A one-dimensional cluster A₂BC with contact forces

The real line holds two bosons A of mass 1, one particle B of mass 3 and a fixed centre C. H = Σpᵢ²/2mᵢ + Σgᵢⱼδ(xᵢ − xⱼ) over six pairs (ħ = 1), where g(AA) = 1, g(AB) = −2, g(AC) = −3 and g(BC) = −3. Is A₂BC stable, and where is the bottom E of its spectrum?

Decimal bounds, including those on the margin of stability, are rounded outwards (lower ones down, upper ones up). Percentages come from the printed bounds.

A pair of reduced mass μ has the cusp exp(−κ|x|), with κ = −μg: κ(AA) = −1 × 1/2 = −1/2, κ(AB) = 2 × 3/4 = 3/2, κ(AC) = 3 × 1 = 3 and κ(BC) = 3 × 3 = 9. So AB is bound at −½ × 3/2 × 2 = −3/2, AC is bound at −½ × 3 × 3 = −9/2 and BC is bound at −½ × 9 × 3 = −27/2.

Share each particle's kinetic energy equally among its attractive pairs (two for A, three for B), which then have reduced masses μ(AB) = 18/11, μ(AC) = 2 and μ(BC) = 9. Dropping the AA repulsion leaves E ≥ −Σμg²/2 = −1431/22 ≥ −65.0455.

Barta: E is at least the least Hψ/ψ of any positive ψ. The product ψ of the six cusps cancels every δ, and decays in each gap at the rate a = Σκ of the pairs spanning it. With vᵢ = −∂ᵢ ln ψ/mᵢ, the six orderings up to reflection have
ordering | a | v | Hψ/ψ = −Σ½mv² | probability
AABC | 4, 9, 15 | −4, −5, −2, 0 | −8 − 25/2 − 6 = −53/2 | 52/345
AACB | 4, 9, 12 | −4, −5, 0, 4 | −8 − 25/2 − 24 = −89/2 | 13/69
ABAC | 4, 13, 15 | −4, −3, −2, 0 | −8 − 27/2 − 2 = −47/2 | 12/115
ABCA | 4, 13, 4 | −4, −3, 0, 4 | −8 − 27/2 − 8 = −59/2 | 9/23
ACAB | 4, 13, 12 | −4, 0, 1, 4 | −8 − 1/2 − 24 = −65/2 | 3/23
BAAC | 12, 13, 15 | −4, −1, −2, 0 | −24 − 1/2 − 2 = −53/2 | 4/115
The least value, in AACB, proves E ≥ −89/2 = −44.5000. The probabilities go as 1/Πa, and averaging gives E ≤ −7253/230 ≤ −31.5347.

The v need not be a gradient. Squaring ∂ᵢ + mᵢvᵢ proves E ≥ −max Σ½mv² whenever the separation speeds of two neighbours, before and after their exchange, add up to at least −2g: −2 for AA, 4 for AB, 6 for AC and 6 for BC. The centre C keeps v = 0. The optimum rounds to this, with v reversed and negated in mirror images.
ordering | v | Σ½mv²
AABC | −4.09, −5.09, −2.68, 0 | 32.0917
AACB | −3.4, −4.4, 0, 3.32 | 31.9936
ABAC | −4.64, −3.59, −2, 0 | 32.09695
ABCA | −4.58, −3, 0, 4 | 31.9882
ACAB | −3.62, 0, 1.6, 4.02 | 32.0728
BAAC | −4.33, −1.38, −2.38, 0 | 31.90775
In ABCA, for instance, AB has 1.58 + 2.42 = 4 with BACA, BC has 3 + 3 = 6 with ACBA and CA has 4 + 2 = 6 with ABAC. Hence E ≥ −32.09695.

For an upper bound, let the rate in a gap depend freely on the two groups that it separates: a = 4 for A–ABC, 11.5 for B–A₂C, 15.8 for C–A₂B, 8.6 for A₂–BC and 13.3 for AB–AC.
ordering | probability, rounded to sum to 1 | v | Σ½mv² | contacts Σga
AABC | 0.1495 | −4, −4.6, −2.4, 0 | 27.22 | 4 − 17.2 − 47.4 = −60.6
AACB | 0.2054 | −4, −4.6, 0, 23/6 | 40.62 | 4 − 25.8 − 34.5 = −56.3
ABAC | 0.0967 | −4, −3.1, −2.5, 0 | 25.54 | −8 − 26.6 − 47.4 = −82
ABCA | 0.3819 | −4, −3.1, 0, 4 | 30.42 | −8 − 39.9 − 12 = −59.9
ACAB | 0.1329 | −4, 0, 1.8, 23/6 | 31.66 | −12 − 39.9 − 23 = −74.9
BAAC | 0.0336 | −23/6, −1.8, −2.5, 0 | 26.79 | −23 + 13.3 − 47.4 = −57.1
The unrounded entries give E ≤ −31.6938, and sums of 3, 8 and 24 such functions, with identical particles told apart and then symmetrized, give −31.7499, −31.8178 and −31.8432 (1.4 s).

Against E ≤ −31.8432, relative gaps are 104% for shared kinetic energy, 40% for Barta and 0.56% for the unrounded v, whose bound is −32.0225 (20 ms). Dropping the AA repulsion lowers that to −34.027. Uncertified, the optimum's multipliers (and the trial state) give probability 0.364 (0.372) to ABCA, 0.243 (0.222) to AACB and 0.141 (0.145) to AABC, the trial state's three likeliest orderings, while ⟨δ⟩ is 1.83 (1.88) for AA, 3.35 (3.28) for AB, 3.85 (3.85) for AC and 9.79 (9.78) for BC.

The same bound on the fragments gives thresholds of at least −23.7194 for A + ABC, −27/2 for A₂ + BC, at least −7.6881 for B + A₂C, −6 for AB + AC and at least −2.4765 for C + A₂B. So A₂BC is stable, by at least 8.1238, or about 26% of |E|.